Density-matrix bounds for cyclic CH₂OS as the orbital space grows

The model geometry is Cs, with these bond lengths in Å: C–O 1.38; C–S 1.78; S–O 1.75; each C–H 1.09. Angle: H1–C–O 116°. Dihedral: H1–C–O–S −109°. H(M) is the Coulomb Hamiltonian of 10 electrons in the 5 highest filled orbitals of restricted Hartree–Fock/def2-SVP and the first M − 5 of their MP2 natural virtual orbitals, with 11 inner orbitals (9 a′, 2 a″) kept full. This finite model is defined by its integrals in double precision, and its lower bounds say nothing about the continuum.

Orbitals (Cs labels; main atomic weights; outer means beyond the valence shells):
1 (a′): σ(C–O); O 2p 45%, C 2p 25%
2 (a′): σ(S–O); O 2p 43%, S 3p 32%
3 (a″): mixed; O 2p 58%, H 1s 23%
4 (a′): σ(C–S); S 3p 50%, C 2p 25%
5 (a″): S 3p
6 (a′): σ*(S–O); S 3p 50%, O 2p 29%
7 (a′): σ*(C–S); S 3p 36%, C 2p 22%, non-valence 21%
8 (a′): σ*(C–O); C 2p 38%, O 2p 21%, non-valence 24%
9 (a″): outer
10 (a″), 11 (a′): outer S d

E(M) is its lowest singlet eigenvalue, in millihartree (mEh) from the Hartree–Fock determinant Φ, at −511.1179 hartree. How tight are the lower bounds at M = 6, 7, 8, 9, 10 and 11, and does a bound for one space hold in the next?

Energy bounds are rounded outwards (lower ones down, upper ones up), and the tabulated MP2, CCSD and CCSD(T) energies towards E. The gaps and percentages that follow come from the printed numbers, and are rounded up where marked ≤.

⟨H⟩ is linear in the one- and two-electron density matrices (the moments), so its minimum under conditions that every state obeys is a lower bound, here certified in interval arithmetic. The minimizing moments are called the optimum. With annihilators a, occupations n = a†a and their total N, ⟨B†B⟩ ≥ 0 for any linear combination B of monomials aa (D), a†a† (Q) or a†a (G). For aaa (T1) or a†aa (T2), the three-electron terms cancel in ⟨B†B + BB†⟩ ≥ 0. The moments are spin-invariant, and obey the sum rules ⟨X(N − 10)⟩ = ⟨XS_z⟩ = 0 for X = 1 or a†a.

The MP2 occupations of orbitals 6 to 11 are 0.046, 0.022, 0.020, 0.016, 0.0093, 0.0080. Full CI gives the trial states Ψ, which are numerically exact.
M | determinants | totally symmetric singlet functions | distinct moments | E ≤
6 | C(6,5)² = 36 | 13 | 204 | −24.9510
7 | C(7,5)² = 441 | 106 | 365 | −44.0114
8 | C(8,5)² = 3,136 | 616 | 616 | −70.373
9 | C(9,5)² = 15,876 | 2,688 | 918 | −94.820
10 | C(10,5)² = 63,504 | 9,772 | 1,358 | −106.75
11 | C(11,5)² = 213,444 | 30,632 | 1,969 | −119.19

Lower bounds, each with its gap over the correlation energy −E(M) and its seconds (– was not run):
M | DQ | DQG | DQG+T1 | DQG+T1+T2
6 | −24.9511 (≤ 0.00041%, 0.02) | −24.9511 (≤ 0.00041%, 0.04) | −24.9511 (≤ 0.00041%, 0.08) | −24.9511 (≤ 0.00041%, 0.3)
7 | −113.5 (158%, 0.06) | −45.851 (4.2%, 0.09) | −45.193 (2.7%, 0.2) | −44.0451 (0.077%, 1.4)
8 | −387 (450%, 0.1) | −75.80 (7.7%, 0.2) | −73.11 (3.9%, 0.6) | −70.729 (0.51%, 4.7)
9 | −682 (619%, 0.3) | −105.93 (12%, 0.5) | −100.20 (5.7%, 1.3) | −95.295 (0.50%, 14)
10 | −862 (707%, 1.0) | −125.72 (18%, 1.6) | −114.97 (7.7%, 3.4) | –
11 | −1092 (816%, 2.0) | −141.4 (19%, 3.2) | −130.42 (9.4%, 8.9) | –
At M = 6 there are only two holes, for which Q is exact.

At M = 7 (moments are uncertified), the DQG optimum violates T1, for example on orbitals 2 [σ(S–O)], 4 [σ(C–S)], 6 [σ*(S–O)] and 7 [σ*(C–S)]. Take B₁ = a₆↓a₆↑a₄↑, B₂ = a₆↓a₆↑a₂↑ and B₃ = a₇↓a₆↑a₂↑ (braces are anticommutators).
rounded mean of | Ψ | DQG
{B₁†, B₁} = n₄↑n₆↑n₆↓ + (1−n₄↑)(1−n₆↑)(1−n₆↓) = 1 − n₄↑ − n₆↑ − n₆↓ + n₄↑n₆↑ + n₄↑n₆↓ + n₆↑n₆↓ | 0.01596 | 0.01712
{B₂†, B₂} = n₂↑n₆↑n₆↓ + (1−n₂↑)(1−n₆↑)(1−n₆↓) | 0.01254 | 0.01347
{B₃†, B₃} = n₂↑n₆↑n₇↓ + (1−n₂↑)(1−n₆↑)(1−n₇↓) | 0.00450 | 0.00410
{B₁†, B₂} = [n₆↑n₆↓ − (1−n₆↑)(1−n₆↓)]a†₄↑a₂↑ = −(1 − n₆↑ − n₆↓)a†₄↑a₂↑ | −0.01041 | −0.01064
{B₁†, B₃} = [n₆↑ + (1−n₆↑)]a†₄↑a†₆↓a₇↓a₂↑ = a†₄↑a†₆↓a₇↓a₂↑ | −0.00328 | −0.00405
{B₂†, B₃} = [n₂↑n₆↑ − (1−n₂↑)(1−n₆↑)]a†₆↓a₇↓ = −(1 − n₂↑ − n₆↑)a†₆↓a₇↓ | −0.00119 | −0.00244
For B = 2B₁ + 2B₂ + 3B₃, the last column gives ⟨B†B + BB†⟩ = 4×0.01712 + 4×0.01347 + 9×0.00410 − 8×0.01064 − 12×0.00405 − 12×0.00244 = −0.00374, against 0.01758 in Ψ. Alone, this 3×3 block gives E ≥ −45.845, closing 0.3% of the gap.

At M = 7, the DQG optimum violates T2, for example on orbitals 2 [σ(S–O)], 6 [σ*(S–O)] and 7 [σ*(C–S)]. Take B₁ = a†₇↓a₆↑a₂↑ and B₂ = a†₇↓a₇↑a₂↑.
rounded mean of | Ψ | DQG
{B₁†, B₁} = n₂↑n₆↑(1−n₇↓) + (1−n₂↑)(1−n₆↑)n₇↓ = n₇↓ + n₂↑n₆↑ − n₂↑n₇↓ − n₆↑n₇↓ | 0.0127 | 0.0134
{B₂†, B₂} = n₂↑n₇↑(1−n₇↓) + (1−n₂↑)(1−n₇↑)n₇↓ | 0.0024 | 0.0014
{B₁†, B₂} = [n₂↑(1−n₇↓) − (1−n₂↑)n₇↓]a†₆↑a₇↑ = (n₂↑ − n₇↓)a†₆↑a₇↑ | −0.0038 | −0.0050
In the last column the cross term's size exceeds the Cauchy–Schwarz limit √(0.0134×0.0014) = 0.0043. For B = B₁ + 3B₂, ⟨B†B + BB†⟩ = 0.0134 + 9×0.0014 − 6×0.0050 = −0.0040, against 0.0115 in Ψ. Alone, this 2×2 block gives E ≥ −45.832, closing 1.0% of the gap.

At M = 8, the DQG optimum violates T2, for example on orbitals 2 [σ(S–O)], 4 [σ(C–S)], 6 [σ*(S–O)] and 7 [σ*(C–S)]. Take B₁ = a†₆↓a₇↑a₄↑, B₂ = a†₆↓a₇↑a₂↑ and B₃ = a†₇↓a₇↑a₄↑.
rounded mean of | Ψ | DQG
{B₁†, B₁} = n₄↑(1−n₆↓)n₇↑ + (1−n₄↑)n₆↓(1−n₇↑) = n₆↓ − n₄↑n₆↓ + n₄↑n₇↑ − n₆↓n₇↑ | 0.0147 | 0.0173
{B₂†, B₂} = n₂↑(1−n₆↓)n₇↑ + (1−n₂↑)n₆↓(1−n₇↑) | 0.0163 | 0.0134
{B₃†, B₃} = n₄↑n₇↑(1−n₇↓) + (1−n₄↑)(1−n₇↑)n₇↓ | 0.0061 | 0.0026
{B₁†, B₂} = [(1−n₆↓)n₇↑ − n₆↓(1−n₇↑)]a†₄↑a₂↑ = −(n₆↓ − n₇↑)a†₄↑a₂↑ | 0.0093 | 0.0097
{B₁†, B₃} = −[n₄↑n₇↑ − (1−n₄↑)(1−n₇↑)]a†₇↓a₆↓ = (1 − n₄↑ − n₇↑)a†₇↓a₆↓ | −0.0015 | −0.0043
{B₂†, B₃} = −[n₇↑ + (1−n₇↑)]a†₂↑a†₇↓a₆↓a₄↑ = −a†₂↑a†₇↓a₆↓a₄↑ | 0.0033 | 0.0031
For B = B₁ − B₂ + 2B₃, the last column gives ⟨B†B + BB†⟩ = 0.0173 + 0.0134 + 4×0.0026 − 2×0.0097 − 4×0.0043 − 4×0.0031 = −0.0079, against 0.0176 in Ψ. Alone, this 3×3 block gives E ≥ −75.77, closing 0.6% of the gap.

At M = 9, the DQG optimum violates T1, for example on orbitals 2 [σ(S–O)], 3 [mixed], 5 [S 3p], 7 [σ*(C–S)] and 9 [outer]. Take B₁ = a₇↓a₅↑a₃↑ and B₂ = a₉↑a₃↑a₂↓.
rounded mean of | Ψ | DQG
{B₁†, B₁} = n₃↑n₅↑n₇↓ + (1−n₃↑)(1−n₅↑)(1−n₇↓) = 1 − n₃↑ − n₅↑ − n₇↓ + n₃↑n₅↑ + n₃↑n₇↓ + n₅↑n₇↓ | 0.0109 | 0.0120
{B₂†, B₂} = n₂↓n₃↑n₉↑ + (1−n₂↓)(1−n₃↑)(1−n₉↑) | 0.0023 | 0.0004
{B₁†, B₂} = −[n₃↑ + (1−n₃↑)]a†₅↑a†₇↓a₉↑a₂↓ = −a†₅↑a†₇↓a₉↑a₂↓ | 0.0028 | 0.0039
In the last column the cross term's size exceeds the Cauchy–Schwarz limit √(0.0120×0.0004) = 0.0022. For B = B₁ − 3B₂, ⟨B†B + BB†⟩ = 0.0120 + 9×0.0004 − 6×0.0039 = −0.0078, against 0.0148 in Ψ. Alone, this 2×2 block gives E ≥ −105.90, closing 0.3% of the gap.

The best bounds enclose the fall in E at each step. The last two columns name the first trial state that lies below the smaller space's lower bound.
step | at least | at most | undercuts DQG | undercuts DQ
6 → 7 | −24.9511 − (−44.0114) = 19.0603 | −24.9510 − (−44.0451) = 19.0941 | M = 7 | M = 7
7 → 8 | −44.0451 − (−70.373) = 26.3279 | −44.0114 − (−70.729) = 26.7176 | M = 8 | M = 11
8 → 9 | −70.729 − (−94.820) = 24.091 | −70.373 − (−95.295) = 24.922 | M = 9 | none here
9 → 10 | −95.295 − (−106.75) = 11.455 | −94.820 − (−114.97) = 20.15 | M = 10 | none here
10 → 11 | −114.97 − (−119.19) = 4.22 | −106.75 − (−130.42) = 23.67 | none here | none here
So a bound does not carry over: the best one for M = 6, 7, 8, 9 or 10 is provably false in the next space.

Floating-point approximations, and the side of E(M) on which the bounds put them:
M | MP2 | CCSD | CCSD(T)
6 | −15.7 above | −24.9510 undecided | −24.9510 undecided
7 | −31.8 above | −43.74 above | −43.901 above
8 | −55.3 above | −69.85 above | −70.12 above
9 | −84.7 above | −93.88 above | −94.32 above
10 | −95.6 above | −105.67 above | −106.20 above
11 | −108.2 above | −117.74 above | −118.58 above
With all 40 virtual orbitals, MP2 gives −213.5.